Bounds on ⟨1/r₁₂⟩ in the lowest ³D° and ¹D° states of the two-electron ion with Z = 1.6

Two electrons move in continuous space around a fixed nucleus of charge 1.6. In atomic units,
H = p₁²/2 + p₂²/2 − 1.6/r₁ − 1.6/r₂ + 1/r₁₂.
The ³D° sector has L = 2, odd parity and antisymmetry in the positions of 1 and 2, and ¹D° the opposite exchange symmetry. Enclose ⟨1/r₁₂⟩ in the lowest ³D° and ¹D° states of the exact problem.

Bounds and intervals are rounded outwards (lower ends down, upper ends up). Percentages come from the printed bounds.

Let E(h) be the sector's lowest level for H + hO. The exact state of H is a trial function for it, so E(h) ≤ E(0) + h⟨O⟩, and for h > 0
(E(h) − E(0))/h ≤ ⟨O⟩ ≤ (E(0) − E(−h))/h.
Both sides need lower bounds on E(±h), but only an upper bound on E(0), which Rayleigh–Ritz gives. The lower bounds are Temple's E ≥ ⟨H⟩ − σ²/(ρ − ⟨H⟩), with σ² the variance of Lehmann's optimal function. The number ρ bounds the second level of H ± hO from below. It comes from a comparison atom with a fixed centre, by Bazley's projection, which replaces 1/r₁₂ by the inverse of the matrix of r₁₂ on a few hydrogenic states. If each energy is enclosed to within δ, then for small h the interval's width is about |E″|h + 2δ/h, and the two errors balance at h = √(2δ/|E″|).

O = 1/r₁₂ in the ³D° state. The functions are
ψ = [Aw₂P(Ω) + Aw₁P(Ω − 2)] exp(−0.8r₁ − 0.34r₂) + Aw₂P(Ω − 2) exp(−0.92r₁ − 0.92r₂) − (1 ↔ 2),
where wⱼ = xⱼ + iyⱼ, A = w₁z₂ − z₁w₂, and each P(n) is any polynomial of degree n in r₁, r₂, r₁₂ (absent for n < 0).
h | ⟨O⟩ at Ω = 3 (28 terms, 0.6 s) | ⟨O⟩ at Ω = 4 (55 terms, 2 s) | ⟨O⟩ at Ω = 6 (154 terms, 20 s)
0.1 | [0.062, 0.078] | [0.065, 0.077] | [0.065, 0.077]
0.03 | [0.0677, 0.0746] | [0.0696, 0.0732] | [0.0697, 0.0731]
0.01 | [0.065, 0.077] | [0.0704, 0.0723] | [0.0708, 0.0720]
0.003 | [0.054, 0.089] | [0.0699, 0.0728] | [0.07122, 0.07158]
0.001 | [0.02, 0.13] | [0.0675, 0.0752] | [0.07130, 0.07149]
0.0003 | [−0.10, 0.24] | [0.058, 0.084] | [0.07125, 0.07154]
At h = −0.001, H + hO = 0.5p₁² + 0.5p₂² − 1.6/r₁ − 1.6/r₂ + 0.999/r₁₂. Without the repulsion its second level is 2p4d at −0.400000, and projecting on 8 states gives −0.332173, which rounds down to ρ = −0.33218. The last column's entry at h = 0.001 comes from E(−0.001) ≥ −0.341663539, E(0) ≤ −0.341592051 and E(0.001) ≥ −0.341520745, and the others likewise from bounds that aren't shown. The Ritz functions themselves give ⟨O⟩ = 0.07179, 0.07144 and 0.07140, uncertified. Second differences of Ritz values give |E″| ≈ 0.11, so the balance predicts h ≈ 0.030 at Ω = 3 (δ = 5.0e-5), h ≈ 0.0082 at Ω = 4 (δ = 3.7e-6) and h ≈ 8.2e-4 at Ω = 6 (δ = 3.7e-8).

O = 1/r₁₂ in the ¹D° state. The functions are
ψ = [Aw₂P(Ω) + Aw₁P(Ω − 2)] exp(−0.8r₁ − 0.34r₂) + Aw₂P(Ω − 2) exp(−0.92r₁ − 0.92r₂) + (1 ↔ 2).
h | ⟨O⟩ at Ω = 3 (28 terms, 0.6 s) | ⟨O⟩ at Ω = 4 (55 terms, 2 s) | ⟨O⟩ at Ω = 6 (154 terms, 20 s)
0.1 | [0.070, 0.086] | [0.072, 0.085] | [0.072, 0.085]
0.03 | [0.0744, 0.0827] | [0.0765, 0.0806] | [0.0767, 0.0804]
0.01 | [0.071, 0.086] | [0.0774, 0.0797] | [0.0779, 0.0792]
0.003 | [0.055, 0.102] | [0.0767, 0.0805] | [0.07837, 0.07876]
0.001 | [0.01, 0.15] | [0.073, 0.084] | [0.07846, 0.07866]
0.0003 | [−0.15, 0.31] | [0.061, 0.096] | [0.07842, 0.07871]
At h = −0.001, H + hO = 0.5p₁² + 0.5p₂² − 1.6/r₁ − 1.6/r₂ + 0.999/r₁₂. Without the repulsion its second level is 2p4d at −0.4000, and projecting on 8 states gives −0.3330, so ρ = −0.333. The last column's entry at h = 0.001 comes from E(−0.001) ≥ −0.3430297732, E(0) ≤ −0.3429511132 and E(0.001) ≥ −0.3428726458, and the others likewise from bounds that aren't shown. The Ritz functions themselves give ⟨O⟩ = 0.07877, 0.07858 and 0.07856, uncertified. Second differences of Ritz values give |E″| ≈ 0.12, so the balance predicts h ≈ 0.034 at Ω = 3 (δ = 6.8e-5), h ≈ 0.0091 at Ω = 4 (δ = 5.0e-6) and h ≈ 7.7e-4 at Ω = 6 (δ = 3.6e-8).

What follows, from the best two ends in each table.
In ³D°, 0.07130 ≤ ⟨1/r₁₂⟩ ≤ 0.07149, a width of 0.27% of its midpoint. The virial theorem, 2E = −3.2⟨1/r₁⟩ + ⟨1/r₁₂⟩, with Lehmann's and Ritz's −0.341592088 ≤ E ≤ −0.341592051, gives 0.235776 ≤ ⟨1/r₁⟩ ≤ 0.235836.
In ¹D°, 0.07846 ≤ ⟨1/r₁₂⟩ ≤ 0.07866, a width of 0.25% of its midpoint. The virial theorem, 2E = −3.2⟨1/r₁⟩ + ⟨1/r₁₂⟩, with Lehmann's and Ritz's −0.3429511496 ≤ E ≤ −0.3429511132, gives 0.238863 ≤ ⟨1/r₁⟩ ≤ 0.238926.
¹D° lies below ³D°, although its repulsion is provably the larger.